Ising model on the lattice of corner-sharing octahedra, with J₁, J₂, W and h

The infinite lattice of corner-sharing octahedra consists of the integer points (x, y, z) with exactly one odd coordinate, with metric R² = x² + y² + z². Each site has a spin σ = ±1, and H = Σ J σᵢσⱼ + Σ W σᵢσⱼσₖ − Σ h σᵢ, counting each pair once, with couplings labelled by symmetry class. W acts on every image of the equilateral triangle (1,0,0), (0,1,0), (0,0,1) (8/3 per site).

class | R² | example | pairs per site
1 | 2 | (1,0,0) to (0,1,0) | 4
2 | 4 | (0,1,0) to (2,1,0), ends share 2 class-1 neighbours | 2

Bound the ground-state energy per site, E₀, for (J₁, J₂, W, h) = (4, 1, −2, 13), (3, 1, −1, 14) and (8, 7, 1, 1).

With spatial averages M = ⟨σ⟩, C = ⟨σᵢσⱼ⟩ and T = ⟨σᵢσⱼσₖ⟩, the energy per site is E = 4J₁C₁ + 2J₂C₂ + (8/3)WT − hM. An inequality that holds in every state of a small cluster can be averaged over all the cluster's symmetry images. That makes it a linear constraint on these moments in any configuration, periodic or not. Below, a, b, c, … are the values on a cluster's sites, in order, and brackets give the classes of their pairs. Each step adds a constraint that the last optimum violates, and minimizes E again. The steps were picked from a wider search, with the final certificate known.

For (4, 1, −2, 13), E = −13M + 16C₁ + 2C₂ − (16/3)T. Term by term, E ≥ −109/3 at the moments (M, C₁, C₂, T) = (1, −1, −1, 1).
On the pair a (1,0,0), b (0,1,0) [in class 1], L₁ = ⟨(1−a)(1−b)⟩ = 1 − 2M + C₁ ≥ 0. It was −2 at the last optimum; now linear programming gives E ≥ −70/3 at (0, −1, −1, 1).
On the equilateral triangle a (1,0,0), b (0,1,0), c (0,0,1) [all pairs in class 1], ⟨(a+b+c)²⟩ = 3 + 6C₁ ≥ 1, as the sum is odd, so L₂ = 1 + 3C₁ ≥ 0. It was −2; now E ≥ −17 at (1/3, −1/3, −1, 1).
On (0,1,0), (2,1,0) [in class 2], L₃ = ⟨(1−a)(1−b)⟩ = 1 − 2M + C₂ ≥ 0. It was −2/3; now E ≥ −47/3 at (1/3, −1/3, −1/3, 1).
On (1,0,0), (0,1,0), (0,0,1) [all pairs in class 1; abc in T], L₄ = ⟨(1−a)(1−b)(1−c)⟩ = 1 − 3M + 3C₁ − T ≥ 0. It was −2; now E ≥ −25/3 at (−1/3, −1/3, −1, 1).
On (1,0,0), (0,1,0), (2,1,0) [ab, ac in class 1; bc in 2], (a+b+c)² ≥ 1 gives L₅ = 1 + 2C₁ + C₂ ≥ 0. It was −2/3; now E ≥ −22/3 at (0, 0, −1, 1).
The certificate is E + 22/3 = (13/3)L₄ + (3/2)L₅ + (1/2)(1 + C₂) + (1 − T), in which no term is negative. From above, a search of periodic cells suggests σ = −1 only at (0,1,0), (1,2,0), (0,3,0), (0,0,1), (1,0,2), (0,0,3), with periods (2,2,2), (2,−2,2), (−2,2,2) (12-site cell). Per cell 24 of 48 and 24 of 24 pairs are antiparallel, which matches the optimum, so E₀ = −22/3.
Relative to the ordering energy (a uniformly random configuration’s energy minus this one’s), 22/3, the gap went 395%, 218%, 132%, 114%, 14%, 0, and dropping one constraint reopens it to 114% (L₄) or 14% (L₅). For general couplings the multipliers are h/3 on L₄, (4J₁ − h)/2 on L₅, (4J₂ + h − 4J₁)/2 on (1 + C₂) and (−8W − h)/3 on (1 − T). Varying J₂ alone, the proof holds for J₂ ≥ 3/4.

For (3, 1, −1, 14), E = −14M + 12C₁ + 2C₂ − (8/3)T. With L₁ to L₅, E ≥ −20/3 at (1/3, −1/3, −1/3, −1).
On the square a (1,0,0), b (0,1,0), c (2,1,0), d (1,2,0) [ab, ac, bd, cd in 1; ad, bc in 2], ⟨(a+b+c+d−1)²⟩ = 5 − 8M + 8C₁ + 4C₂ ≥ 1, so L₆ = 1 − 2M + 2C₁ + C₂ ≥ 0. It was −2/3; now E ≥ −17/3 at (1/2, 0, 0, −1/2).
The certificate is E + 17/3 = L₁ + (1/2)L₃ + (8/3)L₄ + (3/2)L₆. Take σ = −1 only at (2,1,0), (2,3,0), (0,0,1), (1,2,2), (3,2,2), (0,0,3), with periods (4,0,0), (0,4,0), (0,0,4) (24-site cell). Per cell 48 of 96 and 24 of 48 pairs are antiparallel, which matches the optimum, so E₀ = −17/3.
Relative to the ordering energy, 17/3, the gap went 18%, 0, and dropping one constraint reopens it to 5.9% (L₁), 18% (L₃), 88% (L₄) or 18% (L₆). The simpler choice of σ = −1 only where 2x + z ≡ 0 mod 4 (6-site cell) has moments (1/3, −1/3, 1/3, −1), so the certificate's nonzero term is L₃ = 2/3, and it lies (1/2)·(2/3) = 1/3 above the lower bound.

For (8, 7, 1, 1), E = −M + 32C₁ + 14C₂ + (8/3)T. With L₁ to L₆, E ≥ −18 at (0, −1/3, −1/3, −1).
On the sites of L₄, L₇ = ⟨(1+a)(1+b)(1+c)⟩ = 1 + 3M + 3C₁ + T ≥ 0. It was −1; now E ≥ −50/3 at (0, 0, −1, −1).
The certificate is E + 50/3 = (15/2)L₅ + (9/2)L₆ + (8/3)L₇ + 2(1 + C₂). Take σ = −1 only at (1,0,0), (3,0,0), (0,1,0), (0,3,0), (0,0,1), (0,0,3), with periods (2,2,2), (2,−2,2), (−2,2,2) (12-site cell). Per cell 24 of 48 and 24 of 24 pairs are antiparallel, which matches the optimum, so E₀ = −50/3.
Relative to the ordering energy, 50/3, the gap went 8.0%, 0, and dropping one constraint reopens it to 30% (L₅), 10% (L₆) or 8.0% (L₇). For general couplings the multipliers are (4J₁ − 16W − h)/2 on L₅, (8W + h)/2 on L₆, 8W/3 on L₇ and 2J₂ + 4W − 2J₁ on (1 + C₂). Varying W alone, the proof holds for 1/2 ≤ W ≤ 31/16. Below 1/2 the structure is beaten by σ = −1 only at (0,0,−1), (0,1,0), (0,3,0), (0,0,1), (1,0,2), (1,2,2), with periods (2,2,0), (2,−2,0), (2,0,4) (12-site cell), with moments (0, −1/3, −1/3, 0).

The searches whose results were kept took 0.5 s.